Casimir inequalities for a spin-(½, 1, 1) Heisenberg strip with three sites and one square per cell

Each cell n ∈ ℤ has spins aₙ, bₙ and cₙ of lengths ½, 1 and 1 (ħ = 1), and

H = Σₙ [aₙ·bₙ + cₙ·aₙ₊₁ + aₙ·aₙ₊₁ + bₙ·cₙ].

Bound the ground-state energy per cell, e, in exact rationals by adding angular momenta.

Bounds and percentage ranges are rounded outwards (lower ends down, upper ends up), but a fraction's decimal after ≈ is rounded to the nearest. The gap and percentages come from the printed bounds.

Averaged over n, let x = ⟨aₙ·bₙ + cₙ·aₙ₊₁⟩/2, y = ⟨aₙ·aₙ₊₁⟩ and z = ⟨bₙ·cₙ⟩, so that e = 2x + y + z. A block here is two groups of spins, with one coupling inside each and one between them. The pairs in a group of total length A add up to [A(A + 1) − Σs(s + 1)]/2, and groups of lengths A ≥ B have a scalar product in [−B(A + 1), AB]. A block's lowest level, averaged over its images under the lattice's symmetries, is a linear inequality on the means, and a linear program combines these.

Single bonds give x ≥ −1, y ≥ −3/4 and z ≥ −2, so e ≥ −2 − 3/4 − 2 = −19/4 = −4.75.

Blocks of three spins:
- a₂·(c₁ + b₂) ≥ −½×(2 + 1), so x ≥ −3/4 (the last optimum had −1).
- b₁·(a₁ + c₁) ≥ −1×(3/2 + 1), so x + z ≥ −5/2 (was −3).
- a₂·(a₁ + a₃) ≥ −½×(1 + 1), so y ≥ −1/2 (was −3/4).
Then e = x + (x + z) + y ≥ −3/4 − 5/2 − 1/2 = −15/4 = −3.75. An optimal point is x = −3/4, y = −1/2, z = −7/4.

Blocks of four spins:
- a₂·(a₁ + c₁ + b₂) ≥ −½×(5/2 + 1), so 2x + y ≥ −7/4 (was −2).
- a₂·(a₁ + c₁ + a₃) ≥ −½×(2 + 1), so x + 2y ≥ −3/2 (was −7/4).
Then e = (1/3)(2x + y) + (1/3)(x + 2y) + (x + z) ≥ −7/12 − 1/2 − 5/2 = −43/12 ≈ −3.5833. An optimal point is x = −2/3, y = −5/12, z = −11/6.

Blocks of five spins:
- a₂·(a₁ + c₁ + b₂ + a₃) ≥ −½×(3 + 1), so x + y ≥ −1 (was −13/12).
Then e = (x + y) + (x + z) ≥ −1 − 5/2 = −7/2 = −3.5. An optimal point is x = −1/2, y = −1/2, z = −2. Such blocks of six gain nothing in x, y and z alone.

All two-group blocks of up to six among seven consecutive spins (ordered a₁, b₁, c₁, a₂, …), with 12 unknowns, stay at −7/2.

From above, take products of blocks in which two groups at full length are coupled to their least total spin. The projection theorem gives the moments, and a bond between blocks has their product. Periods of 1, 2 and 3 cells were searched.
- Single spins, repeated every two cells: point a₁, c₁, b₂ up and b₁, a₂, c₂ down. Then x = −1/2, y = −1/4 and z = −1, so e ≤ −9/4 = −2.25.
- Pairs, repeated every two cells: couple a₁ with a₂ to a singlet, so that ⟨a₁·a₂⟩ = −3/4; couple b₁ with c₁ to a singlet, so that ⟨b₁·c₁⟩ = −2; likewise b₂ with c₂. Then x = 0, y = (−3/4 + 0)/2 = −3/8 and z = −2, so e ≤ −19/8 = −2.375.
- Up to five spins, repeated every two cells: couple a₁ + c₁ (spin 3/2) with b₁ + a₂ (spin 3/2) to a singlet, so that, for example, ⟨a₁·a₂⟩ = −5/12, ⟨b₁·c₁⟩ = −5/3 and ⟨a₁·b₁⟩ = −5/6; couple b₂ with c₂ to a singlet, so that ⟨b₂·c₂⟩ = −2. Then x = (−2×5/6 + 2×0)/4 = −5/12, y = (−5/12 + 0)/2 = −5/24 and z = (−5/3 − 2)/2 = −11/6, so e ≤ −23/8 = −2.875.

Numerically, weighted clusters of 9 spins certify e ≥ −3.273 (0.2 s for the best cluster tried), and a matrix-product state of bond dimension 32 certifies e ≤ −3.205 (1 s). The gap between the rational bounds −7/2 and −23/8 is 0.625, about 20% of |e| ≈ 3.205. By the numerical bounds, the rational lower bound's own error is 36 to 48% of that gap.

The matrix-product state has x = −0.613, y = −0.261 and z = −1.717 (uncertified). Its excess over −7/2 is the sum of each inequality's slack times its multiplier:

inequality | slack | multiplier | product
x + y ≥ −1 | 0.126 | 1 | 0.126
x + z ≥ −5/2 | 0.170 | 1 | 0.170

These products, from the rounded means, add up to 0.296.

With coupling J on the z bonds, e = 2x + y + Jz. The inequalities above give:

J | optimal x, y, z | e ≥
0 to 1 | −3/4, −1/4, −7/4 | −7/4 − (7/4)J
1 to 4 | −1/2, −1/2, −2 | −3/2 − 2J